Ground-state bootstrap of three planar rotors with cosine coupling

The angles φⱼ have period 2π, and nⱼ = −i ∂/∂φⱼ has no cut-off. H = n₁² + n₂² + n₃² + V, with
  V = −4 cos 2φ₁ + cos(φ₁ − φ₃) + 2 cos(φ₁ − φ₂) − 2 cos(φ₂ − φ₃) + cos 2φ₃.
Bound the ground energy E₀ on both sides.

Bounds are rounded outwards (lower ones down, upper ones up). Gaps and growth factors come from the printed numbers.

The ground state is invariant under (φ₁, φ₂, φ₃) → (−φ₁, −φ₂, −φ₃) and (φ₁, φ₂, φ₃) → (φ₁ + π, φ₂ + π, φ₃ + π). For an angle θ, write i[H, θ] = 2κm with [θ, m] = i, and V′ = i[m, V]. The stationarity of m sin tθ is the recursion 2κt⟨m cos tθ m⟩ = ⟨V′ sin tθ⟩ − ½κt³⟨cos tθ⟩. For instance, at t = 1:
  θ = 2φ₁: κ = 4, m = 0.5n₁, V′ = 4 sin 2φ₁ − 0.5 sin(φ₁ − φ₃) − sin(φ₁ − φ₂)
    ⟨m cos θ m⟩ = (8 − 8⟨cos 2φ₁⟩ − 2⟨cos(φ₁ + φ₂)⟩ − ⟨cos(φ₁ + φ₃)⟩ − 8⟨cos 4φ₁⟩ + ⟨cos(3φ₁ − φ₃)⟩ + 2⟨cos(3φ₁ − φ₂)⟩)/32
  θ = φ₁ − φ₃: κ = 2, m = 0.5n₁ − 0.5n₃, V′ = 4 sin 2φ₁ − sin(φ₁ − φ₃) − sin(φ₁ − φ₂) + sin(φ₂ − φ₃) + sin 2φ₃
    ⟨m cos θ m⟩ = −0.125 + 0.375⟨cos(φ₁ + φ₃)⟩ − 0.25⟨cos(φ₁ − φ₃)⟩ + 0.125⟨cos(φ₁ − φ₂)⟩ − 0.125⟨cos(φ₂ − φ₃)⟩ − 0.5⟨cos(3φ₁ − φ₃)⟩ + 0.125⟨cos(2φ₁ − 2φ₃)⟩ + 0.125⟨cos(2φ₁ − φ₂ − φ₃)⟩ − 0.125⟨cos(φ₁ + φ₂ − 2φ₃)⟩ + 0.125⟨cos(φ₁ − 3φ₃)⟩

For a real periodic F, H is the local energy ε = (H exp F)/exp F plus a positive form in the operators ∂ⱼ − ∂ⱼF. Take
  F = 0.5 cos 2φ₁ − 0.2 cos(φ₁ − φ₃) − 0.3 cos(φ₁ − φ₂) + 0.6 cos(φ₂ − φ₃) − 0.2 cos 2φ₃
  ∂₁F = −sin 2φ₁ + 0.2 sin(φ₁ − φ₃) + 0.3 sin(φ₁ − φ₂)
  ∂₂F = −0.3 sin(φ₁ − φ₂) − 0.6 sin(φ₂ − φ₃)
  ∂₃F = −0.2 sin(φ₁ − φ₃) + 0.6 sin(φ₂ − φ₃) + 0.4 sin 2φ₃
  ε = −1.07 − 2 cos 2φ₁ + 0.3 cos(φ₁ + φ₂) + 0.12 cos(φ₁ + φ₃) + 0.78 cos(φ₁ − φ₃) + 1.52 cos(φ₁ − φ₂) + 0.24 cos(φ₂ + φ₃) − 0.86 cos(φ₂ − φ₃) + 0.2 cos 2φ₃ + 0.5 cos 4φ₁ − 0.2 cos(3φ₁ − φ₃) − 0.3 cos(3φ₁ − φ₂) + 0.04 cos(2φ₁ − 2φ₃) + 0.06 cos(2φ₁ − φ₂ − φ₃) + 0.09 cos(2φ₁ − 2φ₂) − 0.12 cos(φ₁ + φ₂ − 2φ₃) + 0.08 cos(φ₁ − 3φ₃) − 0.18 cos(φ₁ − 2φ₂ + φ₃) + 0.36 cos(2φ₂ − 2φ₃) − 0.24 cos(φ₂ − 3φ₃) + 0.08 cos 4φ₃
A sum of squares proves ε ≥ −4.78, so E₀ ≥ −4.78.

At level L, an operator O combines products of up to L of V's exponentials, and of up to L − 1 with one nⱼ. Every state has ⟨O†O⟩ ≥ 0, and the ground state is stationary and has ⟨O†[H, O]⟩ ≥ 0 too. The least and greatest ⟨H⟩ that they allow bound E₀, by exactly checked semidefinite duals. The gap is from the lower bound to the best trial energy, relative to the energy gained from V, −E₀ ≈ 3.78.

L | operators | lower, from ⟨O†O⟩ alone | lower | upper | gap | seconds
1 | 14 | −4.47 | −4.29 | none | 0.14 | 0.1
2 | 84 | −3.847 | −3.801 | −0.82 | 0.0066 | 20

Trial states give E₀ ≤ −3.51 (a product state) and E₀ ≤ −3.776 (all |nⱼ| ≤ 9). With constraints left out at level 2:

restriction | lower | distance from the best trial energy grows by
only multiples of one term's angle | −3.826 | ×2.0
no new operator uses φ₁ − φ₃ | −3.816 | ×1.6
no new operator uses φ₂ − φ₃ | −3.821 | ×1.8

The constraints bound other means too. The last two columns are uncertified.

mean of | certified at level 2, with ⟨H⟩ ≤ the trial energy | an optimum of ⟨O†O⟩ ≥ 0 at level 1 | product state
cos(φ₁ − φ₂) | [−0.716, −0.680] | −0.70 | −0.72
cos(φ₁ − φ₃) | [−0.594, −0.547] | −0.55 | −0.60
cos(φ₂ − φ₃) | [0.627, 0.666] | 0.67 | 0.53
cos 2φ₁ | [0.617, 0.664] | 0.66 | 0.67

Second-order perturbation theory gives −4.375, which is provably too low. The harmonic approximation min V + ½Σω, with min V ≈ −8.565 and ω ≈ 1.98, 3.40, 6.04, gives −2.855, which is provably too high.